Is there a gap in a qubit chain with the move 011 ↔ 110?

Each site of an infinite chain has the states |0⟩, |1⟩, and H = Σhᵢ, where hᵢ acts on 3 consecutive sites as 2P₁ + P₂, with orthogonal projectors on
P₁: 3|011⟩ − |110⟩
P₂: the span of |001⟩, |101⟩
Bound Δ, the infimum of the positive spectrum over all finite defects and domain walls between zero-energy states.

All bounds are rounded outwards (lower ones down, upper ones up). The percentage width comes from the printed bounds, as does the percentage after “at least”, which is rounded down.

The moves conserve the count N(1). Up to period 3, the repeating patterns on which no term acts are 0 and 1.

Upper bounds. H maps a finite defect in such patterns only to other shapes and positions of it, and any positive level among these is at least Δ (z is the Bloch phase per step, tried at ±1). A search of hundreds of defects for low levels gave these examples:
- …111 0 111… only hops, in steps of 2. On it 5H = 15 − 3z − 3z⁻¹. At z = 1 this is 9/5.
- …000 1 000… cannot move. On it H = 1.
- …111 000… reaches more than 1000 shapes. Keeping 3, 10, 40, 200, 1000 of them, always adding the narrowest neighbour (widths up to 4, 7, 10, 13, 17), and minimizing ⟨H²⟩/⟨H⟩, which ignores zero modes, gives Δ ≤ 0.256, 0.0765, 0.074792, 0.0747729, 0.0747728.

On 4 sites, h₁+h₂ splits the strings on which it acts into connected classes:
0001 (and 4 more with this spectrum): 1
0011 0110 1100: [[14,−3,0], [−3,10,−3], [0,−3,1]]/5, characteristic polynomial 25x³ − 125x² + 146x − 1, eigenvalues 0.00689, 1.84, 3.15
0111 1101: [[9,−3], [−3,6]]/5, characteristic polynomial 5x² − 15x + 9, eigenvalues (15 − 3√5)/10, (15 + 3√5)/10
1011 1110: [[14,−3], [−3,1]]/5, characteristic polynomial 5x² − 15x + 1, eigenvalues (15 − √205)/10, (15 + √205)/10

On 5 sites, h₁+h₂+h₃ has these classes:
00001 (and 7 more with this spectrum): 1
00011 00110 01100 11000: [[14,−3,0,0], [−3,15,−3,0], [0,−3,10,−3], [0,0,−3,1]]/5, characteristic polynomial 25x⁴ − 200x³ + 512x² − 421x + 3, eigenvalues 0.00719, 1.80, 2.54, 3.65
00101 (and 1 more with this spectrum): 2
00111 01101 11001: [[14,−3,0], [−3,15,−3], [0,−3,6]]/5, eigenvalues 1, 12/5, 18/5
01011 01110 11010: [[14,−3,0], [−3,10,−3], [0,−3,6]]/5, characteristic polynomial (x − 2)(25x² − 100x + 66), eigenvalues (10 − √34)/5, 2, (10 + √34)/5
01111 11011 11110: [[9,−3,0], [−3,15,−3], [0,−3,1]]/5, characteristic polynomial 25x³ − 125x² + 141x − 9, eigenvalues 0.0679, 1.59, 3.35
10011 10110 11100: [[14,−3,0], [−3,15,−3], [0,−3,1]]/5, characteristic polynomial 25x³ − 150x² + 221x − 15, eigenvalues 0.0713, 2.36, 3.57
10111 11101: [[14,−3], [−3,6]]/5, eigenvalues 1, 3

Lower bounds. Let εₘ be the least nonzero level of m consecutive terms with open ends. Terms more than 2 apart commute, so their products are ≥ 0, and ‖h‖ ≤ 2. Squaring the block and adding its translates, as Knabe did, then gives Δ ≥ (mεₘ − 2² × 2)/(m − 2), which no length below makes positive. More flexibly, a semidefinite program makes Σᵢⱼhᵢhⱼ/(m − |i − j|) − γΣhᵢ/m + Y⊗1 − 1⊗Y ≥ 0 on the block, where Y acts on the excited states of m − 1 terms, within each class of strings that they connect. Over all translates Y cancels and only distant products are missing, so H² ≥ γH and Δ ≥ γ.
m | largest matrix | εₘ ≥ | in the class of | unknowns in Y | γ | seconds
3 | 4 | 0.00718 | 00011 | 17 | 0.0685 | 0.06
4 | 6 | 0.00720 | 000011 | 47 | 0.0725 | 0.1
5 | 10 | 0.00720 | 0000011 | 124 | 0.07445 | 0.3
6 | 15 | 0.00720 | 00000011 | 327 | 0.074675 | 0.6
7 | 21 | 0.00720 | 000000011 | 874 | 0.074758 | 1
8 | 35 | 0.00720 | 0000000011 | 2375 | 0.0747684 | 5
9 | 56 | 0.00720 | 00000000011 | – | not run | 0.2

What mattered at m = 7. Each version of that inequality is limited by a worst block state (uncertified), whose products at distance 0, 1, … add up to about the best γ, in units of its energy. With Y = 0 it has 58, 41, 1, <1, ≈0, ≈0, ≈0% of its energy on successive terms, whereas Y forces equal shares.
version | % of its energy in the leading parts of h | products by distance | γ
Y = 0 | P₂: 56, P₁: 44 | 1.436, −1.756, 0.112, ≈0, ≈0, ≈0, ≈0 | none
no products beyond distance 2 | P₂: 61, P₁: 39 | 1.3896, −1.3167, −0.0033 | 0.0696
full | P₂: 61, P₁: 39 | 1.3909, −1.3159, −0.0051, 0.0031, 0.0015, 0.0002, 0.0001 | 0.074758

So 0.0747684 ≤ Δ ≤ 0.0747728, a width of 0.0059% of the upper bound. The level ε₉ ≤ 0.00721, with 60, 38, 2, <1, ≈0, ≈0, ≈0, ≈0, ≈0% of its energy on successive terms, lies at least 90% below Δ: the ends put it inside the bulk gap.